Closed-walk bounds for the Kitaev model on the square-octagon lattice, K = (1, 1)

Spins 1/2, with their three Pauli matrices Γ, sit on the infinite square-octagon lattice (4.8²). Its 2D cell has four sites (A1 to A4), and A4(0,−1) is A4 shifted by (0,−1) cells. Each cell's six bonds form two symmetry classes:
class 1, K₁ = 1: A1–A2, A1–A3, A2–A4, A3–A4 (making squares)
class 2, K₂ = 1: A1–A4(0,−1), A2–A3(1,0) (making dimers)
A site uses a different Γ for each of its bonds in H = Σ K ΓᵢΓⱼ. Bound the ground-state energy per site, e, without assuming a flux sector.

Bounds are rounded outwards (lower ones down, upper ones up). Gaps come from the printed bounds.

Kitaev's mapping turns H into free Majorana fermions with conserved bond signs uᵢⱼ = −uⱼᵢ = ±1. For the best signs, e = −⟨|ε|⟩/2, averaged over the eigenvalues ε of Mᵢⱼ = iKuᵢⱼ. Row sums show |ε| ≤ 3. The moments μₙ = ⟨εⁿ⟩ count closed walks, and odd loops cancel against their reverses. Let w₁, w₂ be the mean product of iu around these loops, from −1 (π flux) to 1:
w₁: A1–A2–A4–A3, one square a cell
w₂: A1–A2–A3(1,0)–A1(1,0)–A4(1,−1)–A3(1,−1)–A2(0,−1)–A4(0,−1), one octagon a cell
With ΣK² = 3 at A1,
  μ₂ = 3
  μ₄ = 15 + 2w₁
  μ₆ = 87 + 24w₁
  μ₈ = 545 + 224w₁ + 4w₂

Cauchy–Schwarz gives e ≥ −√μ₂/2 ≥ −0.8661. An even polynomial that touches t = |ε| from above at 1 and 2 uses more:
  44 + 75t² − 12t⁴ + t⁶ − 108t = (t − 1)²(t − 2)²(11 + 6t + t²) ≥ 0.
Averaging gives 108⟨|ε|⟩ ≤ 176 for any flux. So e ≥ −22/27 > −0.8149.

For a trial sector, take u = 1 along each bond as listed, but −1 on A3–A4, repeated in every cell. Then w₁ = −1 and w₂ = −1, and this sector has μ₄ = 13 and μ₆ = 63. Hölder's inequality gives e ≤ −√(μ₂³/μ₄)/2 ≤ −0.7205, and polynomials under |ε| of degree 8, 12, 16, 20 and 60 give −0.7853, −0.7975, −0.8014, −0.8029 and −0.8041. An uncertified band sum is −0.8042.

Any even polynomial above |ε| on [0, 3] bounds e from below once every loop is given its worst flux. A linear program picks one of each degree, and Sturm's theorem checks it. The last two columns describe the uncertified optimum, and like the gap they use the loop relations.
degree | loop types | e ≥ | with loop relations | relative gap to −0.8041 | touches at t | w₁, w₂
2 | 0 | −0.8661 | −0.8661 | 7.7% | 1.7 | –
4 | 1 | −0.8374 | −0.8374 | 4.1% | 1.5, 3.0 | −1
6 | 1 | −0.8091 | −0.8091 | 0.62% | 1.0, 2.2 | −1
8 | 2 | −0.8078 | −0.8078 | 0.46% | 1.0, 2.2, 3.0 | −1, −1
10 | 4 | −0.8058 | −0.8057 | 0.20% | 0.9, 1.7, 2.3 | −1, −1
12 | 6 | −0.8054 | −0.8054 | 0.16% | 0.8, 1.6, 2.3, 3.0 | −1, −1
14 | 11 | −0.8053 | −0.8047 | 0.075% | 0.8, 1.3, 2.2, 2.4 | −1.00, −1.00
16 | 22 | −0.8053 | −0.8045 | 0.050% | 0.7, 1.2, 2.1, 2.3, 3.0 | −1, −1
18 | 45 | −0.8053 | −0.8044 | 0.037% | 0.7, 1.2, 1.9, 2.3, 2.5 | −1.00, −1.00
20 | 95 | −0.8053 | −0.8043 | 0.025% | 0.6, 1.1, 1.7, 2.2, 2.4, 3.0 | −1, −1
The 7860 loop relations at degree 20 are among the linear inequalities that follow when two loops' signs fix that of a third.

The best lower bound is the table's entry for degree 20 with loop relations, from a separate polynomial that isn't printed. So −0.8043 ≤ e ≤ −0.8041. At degree 20 with the loop relations, w₁ ≥ −0.98 would force e ≥ −0.8038, so over 99% of those squares have π flux; and w₂ ≥ −0.92 would force e ≥ −0.8040, so over 96% of those octagons have π flux.